Bounds on the magnetization curve of the spin-1/2 Heisenberg antiferromagnet on the hexaboride net, J = (1, 1)

Spins 1/2 sit on the infinite hexaboride net (octahedra joined into a cubic array). Its 3D cell has six sites (A1 to A6), and A3(1,0,0) is A3 shifted by (1,0,0) cells. Each cell's 15 bonds form two symmetry classes:
class 1, J₁ = 1: A1–A2, A1–A4, A1–A5, A1–A6, A2–A3, A2–A4, A2–A6, A3–A4, A3–A5, A3–A6, A4–A5, A5–A6 (making octahedra)
class 2, J₂ = 1: A1–A3(1,0,0), A2–A5(0,−1,0), A4–A6(0,0,1) (making dimers)
H = Σ J Sᵢ·Sⱼ − h Σ Sᶻᵢ counts each bond once, with ħ = 1. Bound the ground-state energy per site e at every h ≥ 0, and the field h* at which all spins become polarized.

Decimal bounds and ranges are rounded outwards (lower ends down, upper ends up). Gaps come from the rounded bounds.

Let c₁, c₂ be the mean of ⟨S·S⟩ over each class, and m that of ⟨Sᶻ⟩. Then e = 2c₁ + (1/2)c₂ − hm. A piece with total spin T has Tᶻ ≤ T, so any rising line under its levels, plotted against T, is an operator inequality in Tᶻ. Averaged over the piece's symmetry copies, it holds for these means in any state. S₁, S₂, … are a piece's spins as listed, and a sum of spins shares its letter with its quantum number.

The bond A1–A2 has levels −3/4, 1/4 at T = 0, 1, so c₁ ≥ max[−3/4, 2m − 3/4].
The bond A1–A3(1,0,0) likewise gives c₂ ≥ max[−3/4, 2m − 3/4].
(a) On the square pyramid {A1, A2, A5, A4, A6}, K = S₂+S₃, L = S₄+S₅ and T = S₁+K+L give S₁·K + S₁·L + K·L = (1/2)T(T+1) − (1/2)L(L+1) − (1/2)K(K+1) − 3/8. Its lowest level for each T is −2, −1/2, 2 at T = 1/2, 3/2, 5/2, and Tᶻ averages to 5m. So
  8c₁ ≥ max[−2, (15/2)m − 11/4, (25/2)m − 17/4].
(b) On the 5-site piece {A1, A3(1,0,0), A4, A2, A5}, K = S₄+S₅, L = S₃+K, M = S₂+L and T = S₁+M give 3S₁·M + S₃·K = (3/2)T(T+1) − (3/2)M(M+1) + (1/2)L(L+1) − (1/2)K(K+1) − 3/2. Its lowest level for each T is −4, −4, 7/2 at T = 1/2, 3/2, 5/2, and Tᶻ averages to 5m. So
  11c₁ + 3c₂ ≥ max[−4, (75/2)m − 61/4].

Minimizing e under these, with c₁ ≤ 1/4, c₂ ≤ 1/4 and |m| ≤ 1/2, gives a broken line:
h | optimal c₁, c₂ | optimal m | e ≥
0 to 5/32 | −1/4, −5/12 | 1/10 | −17/24 − (1/10)h
5/32 to 23/8 | −79/348, −523/1044 | 65/522 | −1471/2088 − (65/522)h
23/8 to 33/8 | −1/16, −3/20 | 3/10 | −1/5 − (3/10)h
above 33/8 | 1/4, 1/4 | 1/2 | 5/8 − (1/2)h
As e is concave in h, and its slope is at least −1/2, only the corners need proof, each by a positive combination of the inequalities:
  h = 0: e = (1/6)c₁ + (1/6)(11c₁ + 3c₂) ≥ −1/24 − 2/3 = −17/24
  h = 5/32: e = (1/96)(16c₁ − 15m) + (1/6)(11c₁ + 3c₂) ≥ −11/192 − 2/3 = −139/192
  h = 23/8: e = (1/2)(c₂ − 2m) + (1/8)(16c₁ − 15m) ≥ −3/8 − 11/16 = −17/16
  h = 33/8: e = (1/2)(c₂ − 2m) + (1/8)(16c₁ − 25m) ≥ −3/8 − 17/16 = −23/16

Trial states give upper bounds. In the cone state the spins have azimuth 0° at A1, 120° at A2, 0° at A3, 240° at A4, 120° at A5, 240° at A6, advancing by 180°, 180° and 180° per cell along the axes, and one polar angle θ. So e ≤ −(3/8) sin²θ + (5/8) cos²θ − (1/2)h cos θ, which is least at cos θ = (1/4)h, up to 1.
State 1 has each class-2 bond at its lowest level with T = Tᶻ = 0: c₁ = 0, c₂ = −3/4 and m = 0, so e ≤ −3/8.
State 2 has all spins up: c₁ = 1/4, c₂ = 1/4 and m = 1/2, so e ≤ 5/8 − (1/2)h.

The pieces are added one at a time below. Gaps are relative to 0.375, the size of the trial energy at h = 0. The last column is what the inequalities allow once e is at most the trial energy, before that is rounded.
h | e ≥ from bonds | with (a) | with (b) | e ≤ | gap | m over its saturated value
0 | −1.875 | −0.875 | −0.709 | −0.375 (state 1) | 89% | ≤ 0.48
1 | −1.875 | −0.875 | −0.830 | −0.437 (cone) | 105% | ≤ 0.64
2 | −1.875 | −0.975 | −0.954 | −0.625 (cone) | 88% | ≤ 0.77
3 | −1.875 | −1.100 | −1.100 | −0.937 (cone) | 43% | 0.15 to 0.89
4 | −1.875 | −1.400 | −1.400 | −1.375 (state 2) | 6.7% | 0.55 to 1.00

Above h = 33/8 the lower bound equals the polarized state's energy, so h* ≤ 33/8. The cone is lower than that state up to h = 4. So 4.000 ≤ h* ≤ 4.125.